The third heavy-hole miniband of a GaAs/AlGaAs superlattice with eight layers in 24.8 nm

At zero in-plane momentum, a heavy hole's envelope u(z) has H = −(d/dz) p (d/dz) + V, with p = (38.1/m) meV nm² for a relative mass m. These model layers repeat without end:

layer | material | d (nm) | V (meV) | m
1 | Al0.2Ga0.8As | 2 | 100 | 0.37
2 | GaAs | 6 | 0 | 0.35
3 | Al0.2Ga0.8As | 0.5 | 100 | 0.37
4 | GaAs | 6 | 0 | 0.35
5 | Al0.2Ga0.8As | 0.8 | 100 | 0.37
6 | GaAs | 5 | 0 | 0.35
7 | Al0.2Ga0.8As | 0.5 | 100 | 0.37
8 | GaAs | 4 | 0 | 0.35

Enclose miniband 3 for all Bloch vectors, in meV.

All bounds are rounded outwards (lower ones down, upper ones up). Widths, gaps and percentages come from the printed bounds.

A free (Neumann) cut lets u jump, so it can only lower the levels. A hard (Dirichlet) one forces u = 0, and can only raise them. Neither leaves any dependence on the Bloch vector. Cutting all eight interfaces leaves boxes with levels V + p(jπ/d)², from j = 0 if free and j = 1 if hard. Here p ≈ 102.97, 108.857, 102.97, 108.857, 102.97, 108.857, 102.97, 108.857 and pπ²/d² ≈ 254, 29.8, 4065, 29.8, 1588, 43.0, 4065, 67.1. Rounded outwards, the free levels start 0, 0, 0, 0 and the hard ones 30, 30, 43, 68.

Cutting through the middles of layers 1, 3, 5 and 7 leaves four wells.

between layers | lowest free levels ≥ | lowest hard levels ≤
1 and 3 | 9.3, 46.1 | 21.5, 85.7
3 and 5 | 7.4, 41.0 | 24.3, 96.9
5 and 7 | 9.1, 53.9 | 33.6, 134.2
7 and 1 | 15.2 | 41.8

Sorted, these put miniband 3 in [9.3, 33.6] and miniband 4 above 15.2, which doesn't separate them.

Each level is certified by a count. A layer's solution with end values u and w gives ⟨H − E⟩ = a(u² + w²) − 2buw, where q = √(|E − V|/p), a = pq cot qd and b = pq/sin qd (hyperbolic if E < V). Adding these forms gives an exact Schur complement, a cyclic matrix in which neighbouring interfaces couple by −b (the last by +b if u is antiperiodic). So the levels below E number Σ ⌊qd/π⌋, over layers with E > V, plus that matrix's negative pivots (Wittrick–Williams).

By Floquet theory the bottom of miniband 3 is the third periodic level. At E = 18.8, with p and q unrounded in the later columns:

layer | E − V | q | qd | a | b
1 | −81.2 | 0.8880 | 1.776 | 96.84 | 31.88
2 | 18.8 | 0.4156 | 2.493 | −59.74 | 74.94
3 | −81.2 | 0.8880 | 0.444 | 219.30 | 199.33
4 | 18.8 | 0.4156 | 2.493 | −59.74 | 74.94
5 | −81.2 | 0.8880 | 0.710 | 149.67 | 118.49
6 | 18.8 | 0.4156 | 2.078 | −25.13 | 51.75
7 | −81.2 | 0.8880 | 0.444 | 219.30 | 199.33
8 | 18.8 | 0.4156 | 1.662 | −4.15 | 45.43

From the interface before layer 1, the diagonal is 92.69, 37.10, 159.56, 159.56, 89.93, 124.54, 194.17, 215.15 and the corner entry −45.43. These rounded entries have pivots 92.7, 26.1, −55.3, 878, 83.5, −43.5, 256, 2.9, of the same signs as the exact ones, so the count is 0 + 2 = 2 and the bottom is above 18.8.

The top of miniband 3 is the third antiperiodic level. At E = 20.7:

layer | E − V | q | qd | a | b
1 | −79.3 | 0.8776 | 1.755 | 95.93 | 32.21
2 | 20.7 | 0.4361 | 2.616 | −81.92 | 94.68
3 | −79.3 | 0.8776 | 0.439 | 219.00 | 199.48
4 | 20.7 | 0.4361 | 2.616 | −81.92 | 94.68
5 | −79.3 | 0.8776 | 0.702 | 149.20 | 118.72
6 | 20.7 | 0.4361 | 2.180 | −33.15 | 57.90
7 | −79.3 | 0.8776 | 0.439 | 219.00 | 199.48
8 | 20.7 | 0.4361 | 1.744 | −8.32 | 48.19

From the interface before layer 1, the diagonal is 87.61, 14.01, 137.08, 137.08, 67.28, 116.05, 185.85, 210.68 and the corner entry 48.19. These rounded entries have pivots 87.6, 2.2, −3998, 147, 6.3, −2117, 187, −1.6, of the same signs as the exact ones, so the count is 0 + 3 = 3 and the top is below 20.7.

Bisecting on the same count gives the levels for each choice of cut:

cut at | bottom ≥ | top ≤ | excess over the last row's width | time
every interface | 0 | 43 | 2316% | –
every barrier | 9.3 | 33.6 | 1265% | 0.3 s
middle of layer 1 only | 18.83 | 20.79 | 10% | 69 ms on average
middle of layer 2 only | 15.8 | 30.3 | 715% | –
middle of layer 3 only | 14.91 | 20.65 | 222% | –
middle of layer 4 only | 17.8 | 29.6 | 563% | –
middle of layer 5 only | 17.07 | 21.98 | 176% | –
middle of layer 6 only | 15.31 | 23.78 | 376% | –
middle of layer 7 only | 16.6 | 27.3 | 501% | –
middle of layer 8 only | 18.82 | 22.31 | 96% | –
no cut | 18.87 | 20.65 | – | 42 ms

The free cut in layer 3 loses about 4.0 at the bottom. Adding γu² just after it and subtracting γu² just before it changes nothing in the uncut crystal, but makes the bound 18.82 at γ = 600, 18.87 at γ = 1200 and 18.86 at γ = 2400 meV nm. These γ are chosen from the uncut crystal's edge state, as about half, once and twice its p(du/dz)/u ≈ 1199 there.

With no cut, the bottom is also at most 18.88 and the top at least 20.64, so the width lies in [1.76, 1.78]. Miniband 2 ends in [14.22, 14.23], so the gap below lies in [4.64, 4.66]. Miniband 4 starts in [30.31, 30.32], so the gap above lies in [9.66, 9.68].